A Bose mixture of 10 + 8 particles with masses 1 and 1

In the 3D continuum (ħ = 1), 10 bosons A of mass 1 and 8 bosons B of mass 1 attract through −g/r, with g = 1 for AA, 1 for BB and 2 for AB. Bound the lowest energy E at zero total momentum.

Final and intermediate bounds are rounded outwards (lower ones down, upper ones up). Gaps come from the printed bounds.

1. Sharing the kinetic energy. Give like pairs k = (pᵢ − pⱼ)/2, and unlike ones, with i in A, k = xpᵢ − ypⱼ, where x + y = 1. Each k is conjugate to its pair's separation, so if the kinetic energy is Σ ak², H is a sum of hydrogen atoms, each at least −g²/(4a). Let S and S′ be each species' sum of p², and ±Q its total momentum. Then Σ k² is (10S − Q²)/4 over AA, (8S′ − Q²)/4 over BB, and 8x²S + 10y²S′ + 2xyQ² over AB. Matching the kinetic energy fixes the three a. The best x below comes from a scan.
x = 1/2: (1/9)(10S − Q²)/4 + (1/9)(8S′ − Q²)/4 + (1/9)(2S + 5S′/2 + Q²/2) = S/2 + S′/2,
so E ≥ −(45·1²/(1/9) + 28·1²/(1/9) + 80·2²/(1/9))/4 = −3537/4 ≥ −885.
x = 0.53: (2193/22201)(10S − Q²)/4 + (2789/22201)(8S′ − Q²)/4 + (2500/22201)(2.2472S + 2.209S′ + 0.4982Q²) = S/2 + S′/2,
so E ≥ −(45·1²/(2193/22201) + 28·1²/(2789/22201) + 80·2²/(2500/22201))/4 ≥ −881.

2. Local energy. For ψ > 0, E is at least the least Hψ/ψ (Barta). Take a product of e^(−cr) over pairs, with c = μg and μ the reduced mass. Every 1/r cancels, each pair leaves −c²/(2μ), and each angle leaves −w cos θ, with w the product of the corner's two c over its mass. Maximize each triangle's three angles together. With unit vectors eᵢ along the opposite sides, taken round the triangle, Σ wᵢ cos θᵢ = w₁w₂w₃(Σ 1/wᵢ² − |Σ eᵢ/wᵢ|²)/2. Drop the square, unless one 1/w outweighs the other two: then the maximum is on a line, the two larger w less the smallest. Here c = 1/2 for AA, 1/2 for BB and 1 for AB, and the pairs leave −45·(1/4) − 28·(1/4) − 80 = −393/4.
120 triangles AAA: w = 1/4, 1/4, 1/4 give at most 3·(1/4)/2 = 0.375
360 triangles AAB: w = 1/2, 1/2, 1 give at most ((1/2)/(1/2) + (1/2)/(1/2) + (1/2)·(1/2))/2 = 1.125
280 triangles ABB: w = 1, 1/2, 1/2 give at most ((1/2)/(1/2) + (1/2)/(1/2) + (1/2)·(1/2))/2 = 1.125
56 triangles BBB: w = 1/4, 1/4, 1/4 give at most 3·(1/4)/2 = 0.375
So E ≥ −393/4 − 120·0.375 − 360·1.125 − 280·1.125 − 56·0.375 = −3537/4 ≥ −885.

3. Product states. Any state bounds E from above, by −V²/(4T) after the best dilation, where V is its attraction and T its kinetic energy less the centre of mass's. N particles of mass m add N(1/m − 1/18)⟨p²⟩/2 to T. Clouds from e^(−ar) and e^(−br) have ⟨1/r₁₂⟩ = ab(a² + 3ab + b²)/(a + b)³, which is 5a/8 at a = b. For e^(−ar²/2) and e^(−br²/2) it's 2√(ab/(π(a + b))). T is 85/18 of an A's ⟨p²⟩ plus 34/9 of a B's.
With A in e^(−r) and B in e^(−r), T = 85/18 + 34/9 = 17/2 and V = 45·5·1/8 + 28·5·1/8 + 160·5·1/8 ≥ 145.62. So E ≤ −145.62²/(4·(17/2)) ≤ −623.
With A in e^(−r²/2) and B in e^(−r²/2), T = 1.5·(85/18 + 34/9) = 51/4 and V = (2/√π)(45·√(1/2) + 28·√(1/2) + 160·√(1/2)) ≥ 185.90. So E ≤ −185.90²/(4·(51/4)) ≤ −677.

Result: −881 ≤ E ≤ −677. Relative to the trial state's total binding, 677, the gaps are 30.7% (shared kinetic energy at x = 1/2), 30.1% (shared kinetic energy at x = 0.53) and 30.7% (local energy). Alone, each species' energy is at least −N²(N − 1)mg²/16 (Hall–Post), or −225/4 − 28 in all, so mixing gains at least 592.

Second case. 10 bosons A of mass 1 and 8 bosons B of mass 1 attract through −g/r, with g = 1 for AA, 1 for BB and 4 for AB.

1. Sharing the kinetic energy.
x = 1/2: (1/9)(10S − Q²)/4 + (1/9)(8S′ − Q²)/4 + (1/9)(2S + 5S′/2 + Q²/2) = S/2 + S′/2,
so E ≥ −(45·1²/(1/9) + 28·1²/(1/9) + 80·4²/(1/9))/4 = −12177/4 ≥ −3045.
x = 0.6: (8/121)(10S − Q²)/4 + (19/121)(8S′ − Q²)/4 + (225/1936)(2.88S + 1.6S′ + 0.48Q²) = S/2 + S′/2,
so E ≥ −(45·1²/(8/121) + 28·1²/(19/121) + 80·4²/(225/1936))/4 ≥ −2969.

2. Local energy. Here c = 1/2 for AA, 1/2 for BB and 2 for AB, and the pairs leave −45·(1/4) − 28·(1/4) − 80·4 = −1353/4.
120 triangles AAA: w = 1/4, 1/4, 1/4 give at most 3·(1/4)/2 = 0.375
360 triangles AAB: w = 1, 1, 4 give at most (4·1 + 4·1 + 1/4)/2 = 4.125
280 triangles ABB: w = 4, 1, 1 give at most (4·1 + 4·1 + 1/4)/2 = 4.125
56 triangles BBB: w = 1/4, 1/4, 1/4 give at most 3·(1/4)/2 = 0.375
So E ≥ −1353/4 − 120·0.375 − 360·4.125 − 280·4.125 − 56·0.375 = −12177/4 ≥ −3045.

3. Product states. T is 85/18 of an A's ⟨p²⟩ plus 34/9 of a B's.
With A in e^(−r) and B in e^(−r), T = 85/18 + 34/9 = 17/2 and V = 45·5·1/8 + 28·5·1/8 + 320·5·1/8 ≥ 245.62. So E ≤ −245.62²/(4·(17/2)) ≤ −1774.
With A in e^(−7r²/2) and B in e^(−4r²), T = 1.5·((85/18)·7 + (34/9)·8) = 1139/12 and V = (2/√π)(45·√(7/2) + 28·√4 + 320·√(56/15)) ≥ 855.85. So E ≤ −855.85²/(4·(1139/12)) ≤ −1929.

Result: −2969 ≤ E ≤ −1929. Relative to the trial state's total binding, 1929, the gaps are 57.9% (shared kinetic energy at x = 1/2), 53.9% (shared kinetic energy at x = 0.6) and 57.9% (local energy). Alone, each species' energy is at least −N²(N − 1)mg²/16 (Hall–Post), or −225/4 − 28 in all, so mixing gains at least 1844.

Third case. 10 bosons A of mass 1 and 8 bosons B of mass 1 attract through −g/r, with g = 1 for AA, 3 for BB and 1 for AB.

1. Sharing the kinetic energy.
x = 1/2: (1/9)(10S − Q²)/4 + (1/9)(8S′ − Q²)/4 + (1/9)(2S + 5S′/2 + Q²/2) = S/2 + S′/2,
so E ≥ −(45·1²/(1/9) + 28·3²/(1/9) + 80·1²/(1/9))/4 = −3393/4 ≥ −848.3.
x = 0.6: (8/121)(10S − Q²)/4 + (19/121)(8S′ − Q²)/4 + (225/1936)(2.88S + 1.6S′ + 0.48Q²) = S/2 + S′/2,
so E ≥ −(45·1²/(8/121) + 28·3²/(19/121) + 80·1²/(225/1936))/4 ≥ −743.5.

2. Local energy. Here c = 1/2 for AA, 3/2 for BB and 1/2 for AB, and the pairs leave −45·(1/4) − 28·(9/4) − 80·(1/4) = −377/4.
120 triangles AAA: w = 1/4, 1/4, 1/4 give at most 3·(1/4)/2 = 0.375
360 triangles AAB: w = 1/4, 1/4, 1/4 give at most 3·(1/4)/2 = 0.375
280 triangles ABB: w = 1/4, 3/4, 3/4 give at most 3/4 + 3/4 − 1/4 = 1.25
56 triangles BBB: w = 9/4, 9/4, 9/4 give at most 3·(9/4)/2 = 3.375
So E ≥ −377/4 − 120·0.375 − 360·0.375 − 280·1.25 − 56·3.375 = −3253/4 ≥ −813.3.

3. Product states. T is 85/18 of an A's ⟨p²⟩ plus 34/9 of a B's.
With A in e^(−3r) and B in e^(−4r), T = (85/18)·9 + (34/9)·16 = 1853/18 and V = 45·5·3/8 + 84·5·4/8 + 80·3·4·(3² + 3·3·4 + 4²)/7³ ≥ 465.10. So E ≤ −465.10²/(4·(1853/18)) ≤ −525.3.
With A in e^(−2r²) and B in e^(−7r²/2), T = 1.5·((85/18)·4 + (34/9)·7) = 68 and V = (2/√π)(45·√2 + 84·√(7/2) + 80·√(28/11)) ≥ 393.15. So E ≤ −393.15²/(4·68) ≤ −568.2.

Result: −743.5 ≤ E ≤ −568.2. Relative to the trial state's total binding, 568.2, the gaps are 49.3% (shared kinetic energy at x = 1/2), 30.9% (shared kinetic energy at x = 0.6) and 43.1% (local energy). Alone, each species' energy is at least −N²(N − 1)mg²/16 (Hall–Post), or −225/4 − 252 in all, so mixing gains at least 259.9.